Two-electron density-matrix bounds for heptafulvene (C₈H₈), (12e, 12o)

The model geometry is planar C2v, with these bond lengths in Å: C1–C2 1.35; C2–C3, C2–C8 1.45; C3–C4, C7–C8 1.34; C4–C5, C6–C7 1.44; C5–C6 1.35; C1–H1, C1–H2 1.08; C3–H3, C8–H8 1.08; C4–H4, C7–H7 1.08; C5–H5, C6–H6 1.08. Angles: C3–C2–C1 119°, C4–C3–C2 131°, H1–C1–C2 122°, H3–C3–C2 113°, H4–C4–C3 116°, H5–C5–C4 115°. H is the Coulomb Hamiltonian of 12 electrons in the 12 natural orbitals of a ¹A₁ CASSCF/6-31G solution, with 22 inner orbitals (13 a₁, 9 b₂) kept full. This finite model is defined by its integrals in double precision, and its lower bounds say nothing about the continuum.

Orbitals (C2v labels; main atomic weights):
1 (a₁): σ(C4–C5, C6–C7); C5/C6 2p 42%, C4/C7 2p 36%
2 (b₂): σ(C4–C5, C6–C7); C4/C7 2p 38%, C5/C6 2p 34%
3 (b₁): π(C–C); C3/C8 2p 27%, C4/C7 2p 26%, C5/C6 2p 24%
4 (b₁): π(C1–C2, C5–C6); C5/C6 2p 40%, C2 2p 28%, C1 2p 22%
5 (a₂): π(C3–C4, C7–C8); C4/C7 2p 52%, C3/C8 2p 42%
6 (b₁): mixed π; C5/C6 2p 29%, C1 2p 25%, C3/C8 2p 24%
7 (a₂): mixed π; C5/C6 2p 45%, C3/C8 2p 42%
8 (b₁): π*(C1–C2); C1 2p 36%, C4/C7 2p 33%, C2 2p 18%
9 (a₂): π*(C–C); C5/C6 2p 49%, C4/C7 2p 35%
10 (b₁): π*(C–C); C3/C8 2p 35%, C2 2p 32%, C4/C7 2p 18%
11 (a₁): σ*(C4–C5, C6–C7); C4/C7 2p 30%, C5/C6 2p 28%, C4/C7 2s 21%
12 (b₂): σ*(C4–C5, C6–C7); C4/C5/C6/C7 2s 40%, C5/C6 2p 31%

The determinant Φ with occupations |222222000000⟩ lies at −307.4218 hartree. E is H's lowest singlet eigenvalue, in millihartree (mEh) from there, and −E will be called the correlation energy. How closely does each positivity condition bound E, and what does it forbid?

Energy bounds are rounded outwards (lower ones down, upper ones up). The gaps and percentages that follow come from the printed numbers, and are rounded down where marked ≥.

⟨H⟩ is linear in the one- and two-electron density matrices (the moments), so its minimum under conditions that every state obeys is a lower bound, here certified in interval arithmetic. The minimizing moments are called the optimum. With annihilators a, occupations n = a†a and their total N, ⟨B†B⟩ ≥ 0 for any linear combination B of monomials aa (D), a†a† (Q) or a†a (G). For aaa (T1) or a†aa (T2), the three-electron terms cancel in ⟨B†B + BB†⟩ ≥ 0. The moments are spin-invariant, and obey the sum rules ⟨X(N − 12)⟩ = ⟨XS_z⟩ = 0 for X = 1 or a†a. So the 12 electrons form 21 singlet and 45 triplet pairs, as do the 12 holes. The 1,449 distinct moments fill blocks of these sizes.
operators | A₁ | A₂ | B₁ | B₂
D, Q, spin 0 | 27 | 16 | 16 | 19
D, Q, spin 1 | 15 | 16 | 16 | 19
G, spin 0 | 42 | 32 | 32 | 38
G, spin 1 | 42 | 32 | 32 | 38
T1, spin 1/2 | 138 | 147 | 149 | 138
T1, spin 3/2 | 58 | 57 | 47 | 58
T2, spin 1/2 | 416 | 444 | 452 | 416
T2, spin 3/2 | 196 | 204 | 196 | 196

H couples Φ by V = 35 mEh to a function with occupations |222220200000⟩ that lies Δ = 347 above it, so those two alone reach about Δ/2 − √(V² + Δ²/4) = −3.5. Full CI (57,008 ¹A₁ functions) gives a state Ψ with the leading weights |222222000000⟩ 0.795, |222220200000⟩ 0.018, |222220020000⟩ 0.017, |222211110000⟩ 0.015, |222121020000⟩ 0.011, |222121200000⟩ 0.010 and occupations 1.983, 1.981, 1.946, 1.913, 1.909, 1.826, 0.154, 0.140, 0.058, 0.054, 0.019, 0.017. Ψ proves E ≤ −163.606 and is numerically exact, so a lower bound's gap to that is its own slack. Among cheaper upper bounds, CISD (193 functions) gives −142, CISDT (1,523 functions) gives −144.2 and CISDTQ (7,174 functions) gives −162.22.

In the ladder, Pauli caps each spin orbital at one electron. An eigenvalue is the least value of a condition's mean square over B with coefficients of norm 1, and the last column has those below −10⁻⁵ of the next two conditions, at each optimum.
conditions | E ≥ | gap | gap over −E | seconds | eigenvalues
D | −9776 | 9612.394 | 5875% | 1.7 | Q −5.0, G −30
D+Pauli | −6708 | 6544.394 | 4000% | 1.6 | Q −1.0, G −9.9
DQ | −3810 | 3646.394 | 2229% | 1.6 | G −5.0, T1 −0.50
DG | −201.7 | 38.094 | 23% | 2.1 | Q −0.061, T1 −0.060
DQG | −194.1 | 30.494 | 19% | 2.1 | T1 −0.020, T2 −0.032
DQG+T1 | −176.59 | 12.984 | 7.9% | 5.9 | T2 −0.0097
DQG+T2 | −165.177 | 1.571 | 0.96% | 49 | –
DQG+T1+T2 | −165.177 | 1.571 | 0.96% | 53 | –

D alone lets orbital 2 [σ(C4–C5, C6–C7)] hold 5.76 electrons, and Pauli closes 32% of the D gap.

The D+Pauli optimum violates Q, for example on orbital 2 [σ(C4–C5, C6–C7)]. For B = a†₂↑a†₂↓, B†B = (1−n₂↑)(1−n₂↓) = 1 − n₂↑ − n₂↓ + n₂↑n₂↓ has the mean 0.003 in Ψ, but −0.993 in that optimum. In all, Q closes 44% of the D+Pauli gap. Imposing this inequality alone gives E ≥ −6678, or 1.0% of the gain from Q.

The DQ optimum violates G, for example on orbitals 5 [π(C3–C4, C7–C8)] and 12 [σ*(C4–C5, C6–C7)]. For B = a†₅↑a₁₂↑, B†B = (1−n₅↑)n₁₂↑ = n₁₂↑ − n₅↑n₁₂↑ has the mean 0.001 in Ψ, but −1.187 in that optimum. In all, G closes 99.2% of the DQ gap. Imposing this inequality alone gains next to nothing. All of G on these 2 orbitals gains next to nothing.

The DG optimum violates Q, for example on orbitals 2 [σ(C4–C5, C6–C7)] and 7 [mixed π]. Take B₁ = a†₇↑a†₇↓ and B₂ = a†₂↑a†₂↓.
rounded mean of | Ψ | DG
B₁†B₁ = (1−n₇↑)(1−n₇↓) = 1 − n₇↑ − n₇↓ + n₇↑n₇↓ | 0.891 | 0.873
B₂†B₂ = (1−n₂↑)(1−n₂↓) = 1 − n₂↑ − n₂↓ + n₂↑n₂↓ | 0.003 | 0.005
B₁†B₂ = a₇↓a₇↑a†₂↑a†₂↓ = a†₂↑a†₂↓a₇↓a₇↑ | −0.010 | −0.092
In the last column the cross term's size exceeds the Cauchy–Schwarz limit √(0.873×0.005) = 0.066. For B = B₁ + 7B₂, ⟨B†B⟩ = 0.873 + 49×0.005 − 14×0.092 = −0.170, against 0.898 in Ψ. In all, Q closes 20% of the DG gap. Imposing this 2×2 block alone gains next to nothing. All of Q on these 2 orbitals gains next to nothing.

The DQG optimum violates T1, for example on orbitals 4 [π(C1–C2, C5–C6)], 6 [mixed π], 8 [π*(C1–C2)] and 10 [π*(C–C)]. Take B₁ = a₁₀↑a₆↑a₄↑ and B₂ = a₈↑a₆↑a₄↑ (braces are anticommutators).
rounded mean of | Ψ | DQG
{B₁†, B₁} = n₄↑n₆↑n₁₀↑ + (1−n₄↑)(1−n₆↑)(1−n₁₀↑) = 1 − n₄↑ − n₆↑ − n₁₀↑ + n₄↑n₆↑ + n₄↑n₁₀↑ + n₆↑n₁₀↑ | 0.0128 | 0.0104
{B₂†, B₂} = n₄↑n₆↑n₈↑ + (1−n₄↑)(1−n₆↑)(1−n₈↑) | 0.0164 | −0.0003
{B₁†, B₂} = [n₄↑n₆↑ − (1−n₄↑)(1−n₆↑)]a†₁₀↑a₈↑ = −(1 − n₄↑ − n₆↑)a†₁₀↑a₈↑ | 0.0076 | 0.0067
The last column's −0.0003 for B₂ is already impossible, and the cross term makes it worse. For B = B₁ − 2B₂, ⟨B†B + BB†⟩ = 0.0104 − 4×0.0003 − 4×0.0067 = −0.0176, against 0.0480 in Ψ. In all, T1 closes 57% of the DQG gap. Imposing this 2×2 block alone gains next to nothing. All of T1 on these 4 orbitals gains next to nothing.

The DQG optimum violates T2, for example on orbitals 1, 2 [σ(C4–C5, C6–C7)], 6 [mixed π] and 11, 12 [σ*(C4–C5, C6–C7)]. Take B₁ = a†₆↓a₁₁↑a₂↑ and B₂ = a†₆↓a₁₂↑a₁↑.
rounded mean of | Ψ | DQG
{B₁†, B₁} = n₂↑(1−n₆↓)n₁₁↑ + (1−n₂↑)n₆↓(1−n₁₁↑) = n₆↓ − n₂↑n₆↓ + n₂↑n₁₁↑ − n₆↓n₁₁↑ | 0.0048 | 0.0046
{B₂†, B₂} = n₁↑(1−n₆↓)n₁₂↑ + (1−n₁↑)n₆↓(1−n₁₂↑) | 0.0049 | 0.0014
{B₁†, B₂} = [(1−n₆↓) + n₆↓]a†₂↑a†₁₁↑a₁₂↑a₁↑ = a†₂↑a†₁₁↑a₁₂↑a₁↑ | −0.0043 | −0.0047
In the last column the cross term's size exceeds the Cauchy–Schwarz limit √(0.0046×0.0014) = 0.0025. For B = B₁ + B₂, ⟨B†B + BB†⟩ = 0.0046 + 0.0014 − 2×0.0047 = −0.0034, against 0.0011 in Ψ. In all, T2 closes 95% of the DQG gap. Imposing this 2×2 block alone gains next to nothing. All of T2 on these 5 orbitals gains next to nothing.

T2 closes 88% of the DQG+T1 gap. Its eigenvalue −0.0097 at that optimum belongs to B = 0.28 n₈↓a₆↑ + 0.25 n₈↑a₆↑ − 0.19 a†₄↓a₆↓a₆↑ − 0.19 n₈↓a₈↑ − 0.17 a†₆↓a₈↓a₈↑ + …

The optima's moments, here and above, are uncertified. In this selection, n with no arrow counts both spins, and S is an orbital's spin.
rounded mean of | Ψ | DQG+T1+T2 | DQG+T1 | DQG | DQ
n₁ | 1.983 | 1.982 | 1.979 | 1.977 | 1.000
n₂ | 1.981 | 1.981 | 1.976 | 1.975 | 1.000
n₃ | 1.946 | 1.945 | 1.946 | 1.939 | 1.000
n₄ | 1.913 | 1.912 | 1.906 | 1.905 | 1.000
n₅ | 1.909 | 1.906 | 1.901 | 1.898 | 1.000
n₆ | 1.826 | 1.820 | 1.801 | 1.772 | 1.000
n₇ | 0.154 | 0.159 | 0.179 | 0.200 | 1.000
n₈ | 0.140 | 0.144 | 0.159 | 0.163 | 1.000
n₉ | 0.058 | 0.059 | 0.058 | 0.063 | 1.000
n₁₀ | 0.054 | 0.055 | 0.055 | 0.061 | 1.000
n₁₁ | 0.019 | 0.020 | 0.022 | 0.026 | 1.000
n₁₂ | 0.017 | 0.017 | 0.018 | 0.022 | 1.000
a†₇↑a†₇↓a₆↓a₆↑ | −0.131 | −0.132 | −0.120 | −0.122 | −0.315
a†₈↑a†₈↓a₆↓a₆↑ | −0.129 | −0.133 | −0.151 | −0.171 | 0.053
a†₇↑a†₇↓a₅↓a₅↑ | −0.075 | −0.077 | −0.082 | −0.091 | −0.097
S₄·S₆ | −0.025 | −0.025 | −0.023 | −0.022 | 0.276
S₅·S₆ | −0.019 | −0.019 | −0.016 | −0.016 | −0.080

So −165.177 ≤ E ≤ −163.606. CISD provably holds at least 142/194.1 ≥ 73.1% of the correlation energy by DQG, and 142/165.177 ≥ 85.9% by DQG+T1+T2.